The critical coupling of a confined well in two dimensions

A particle in two dimensions is kept in r < 1, with ψ = 0 at r = 1. It has H = p² − λv, with ħ = 1 and v = 1/r − r. Enclose the coupling λ₁ above which it has a negative level.

Bounds are rounded outwards (lower ones down, upper ones up), and β is rounded up. Gaps and percentages come from the rounded numbers as printed.

The lowest state f is radial. Here ∇²f = f″ + f′/r, with weight r. The wall sets f(1) = 0. Let G invert f ↦ −∇²f; here Grⁿ = (1 − rⁿ⁺²)/((n + 2)²). Then 1/λ₁ is the top eigenvalue of the positive Birman–Schwinger operator K = Gv. The trace of K is (Gv)(0) = 1 − 1/9 = 8/9, so λ₁ ≥ 9/8 = 1.125.

For f > 0 and g = Kf, −∇²g = vf, so Barta's inequality and the Rayleigh quotient of g give inf f/g ≤ λ₁ ≤ ∫vfg/∫vg². Integrals use ∫rⁿ = 1/(n + 2) with the weight.

With f = 1, vf = 1/r − r and g = (1/9)h, where h = 8 − 9r + r³.
  (1 − r)(8 − r − r²)(f/g − 9/8) = 81r/8 − 9r³/8 = r(1 − r)(9/8 + 9r/8) + 9r ≥ 0
  ∫vfh = 8 − 9/2 − 8/3 + 5/2 − 1/6 = 19/6
  ∫vh² = 64 − 72 + 17/3 + 40 − 99/5 − 8/3 + 19/7 − 1/9 = 5608/315
So λ₁ ≥ 9/8 = 1.125 and λ₁ ≤ 9·(19/6)/(5608/315) = 17955/11216 < 1.601.

By the trace, K's other eigenvalues are at most 8/9 − 11216/17955 ≤ 0.27 = β. This f has ∫vf² = 1 − 1/3 = 2/3, and Temple's inequality for K gives λ₁ ≥ (∫vfg − β∫vf²)/(∫vg² − β∫vfg) = (19/54 − 0.27·(2/3))/(5608/25515 − 0.27·(19/54)) > 1.377.

So 1.377 ≤ λ₁ ≤ 1.601, a gap of 14% of λ₁ itself. Numerically (uncertified) λ₁ ≈ 1.5657. On the same scale the lower bounds 1.125, 1.125 and 1.377 miss it by 28%, 28% and 12%, and the upper by 2.3%.